A triangle in the magnetic field B = 1.2

The vertices are (0, 0), (6, 4) and (1, 6). Bound the lowest eigenvalue λ₁ of the continuum (−i∇ − A)², with curl A = B and hard walls.

Bounds, including that on |A|, are rounded outwards (lower ones down, upper ones up). Percentages come from the printed bounds.

The flux is 1.2×16/2π = 3.06 quanta. Take A = B(0.1x − 0.5y + 1.5, 0.5x − 0.1y − 0.9).

corner | A/B | squared
(0, 0) | (1.5, −0.9) | 3.06
(6, 4) | (0.1, 1.7) | 2.9
(1, 6) | (−1.4, −1) | 2.96

So |A| ≤ 1.75B, and by the triangle inequality no √λₙ moves faster than 1.75 per unit of B. If the bound so carried for level n exceeds Ritz value n − 1, Lehmann–Goerisch restores tight lower bounds below n. Each step thus spends at least one level. At B = 0, where Lehmann–Goerisch starts the chain from Liu's bound on a higher level, 1.4725 ≤ λ₁ ≤ 1.4726. Each row carries one bound to the next field, checks it against the Ritz value below it, and encloses λ₁ there.

at the old B | new B | carried bound | Ritz | λ₁
λ₂₇ ≥ 26.07 | 0.01 | (√26.07 − 0.0175)² ≥ 25.89 | λ₂₆ ≤ 25.40 | 1.472 to 1.473
λ₂₅ ≥ 24.48 | 0.02 | (√24.48 − 0.0175)² ≥ 24.30 | λ₂₄ ≤ 23.54 | 1.472 to 1.473
λ₂₃ ≥ 22.89 | 0.03 | (√22.89 − 0.0175)² ≥ 22.72 | λ₂₂ ≤ 22.17 | 1.472 to 1.473
λ₂₂ ≥ 21.92 | 0.04 | (√21.92 − 0.0175)² ≥ 21.75 | λ₂₁ ≤ 21.50 | 1.472 to 1.473
λ₂₁ ≥ 21.17 | 0.07 | (√21.17 − 0.0525)² ≥ 20.68 | λ₂₀ ≤ 20.28 | 1.473 to 1.474
λ₂₀ ≥ 20.13 | 0.08 | (√20.13 − 0.0175)² ≥ 19.97 | λ₁₉ ≤ 19.69 | 1.473 to 1.474
λ₁₉ ≥ 19.59 | 0.14 | (√19.59 − 0.105)² ≥ 18.67 | λ₁₈ ≤ 18.42 | 1.476 to 1.477
λ₁₈ ≥ 18.28 | 0.21 | (√18.28 − 0.1225)² ≥ 17.24 | λ₁₇ ≤ 17.13 | 1.481 to 1.482
λ₁₇ ≥ 17.01 | 0.22 | (√17.01 − 0.0175)² ≥ 16.86 | λ₁₆ ≤ 16.64 | 1.482 to 1.483
λ₁₆ ≥ 16.54 | 0.27 | (√16.54 − 0.0875)² ≥ 15.83 | λ₁₅ ≤ 15.69 | 1.488 to 1.489
λ₁₄ ≥ 15.24 | 0.35 | (√15.24 − 0.14)² ≥ 14.16 | λ₁₃ ≤ 13.99 | 1.498 to 1.499
λ₁₃ ≥ 13.93 | 0.43 | (√13.93 − 0.14)² ≥ 12.90 | λ₁₂ ≤ 12.75 | 1.511 to 1.512
λ₁₂ ≥ 12.71 | 0.49 | (√12.71 − 0.105)² ≥ 11.97 | λ₁₁ ≤ 11.92 | 1.523 to 1.524
λ₁₁ ≥ 11.88 | 0.54 | (√11.88 − 0.0875)² ≥ 11.28 | λ₁₀ ≤ 11.24 | 1.534 to 1.535
λ₁₀ ≥ 11.19 | 0.63 | (√11.19 − 0.1575)² ≥ 10.16 | λ₉ ≤ 10.07 | 1.556 to 1.557
λ₉ ≥ 10.05 | 0.72 | (√10.05 − 0.1575)² ≥ 9.076 | λ₈ ≤ 8.979 | 1.582 to 1.583
λ₈ ≥ 8.971 | 0.76 | (√8.971 − 0.07)² ≥ 8.556 | λ₇ ≤ 8.425 | 1.594 to 1.595
λ₇ ≥ 8.421 | 0.88 | (√8.421 − 0.21)² ≥ 7.246 | λ₆ ≤ 7.144 | 1.635 to 1.636
λ₆ ≥ 7.140 | 1.01 | (√7.140 − 0.2275)² ≥ 5.975 | λ₅ ≤ 5.937 | 1.685 to 1.686
λ₅ ≥ 5.935 | 1.07 | (√5.935 − 0.105)² ≥ 5.434 | λ₄ ≤ 5.349 | 1.711 to 1.712
λ₄ ≥ 5.347 | 1.2 | (√5.347 − 0.2275)² ≥ 4.346 | λ₃ ≤ 3.986 | 1.77093 to 1.77094

After 21 steps with 651 quintic functions (6.8 s), 1.77093 ≤ λ₁ ≤ 1.77094, a width of 0.0034% of the magnetic shift, which is about 1.77094 − 1.4725 = 0.29844. Also 2.835 ≤ λ₂ ≤ 2.836 and 3.985 ≤ λ₃ ≤ 3.986. The Landau bound λ₁ ≥ B reaches 68% of λ₁, and the diamagnetic bound, which is the field-free 1.4725, reaches 83%. Uncertified, the field-free state has the position covariance C ≈ [0.499, 0.086; 0.086, 0.471], so its shift B² det C/tr C ≈ 0.338 in the best linear gauge is 1.13 times the true one.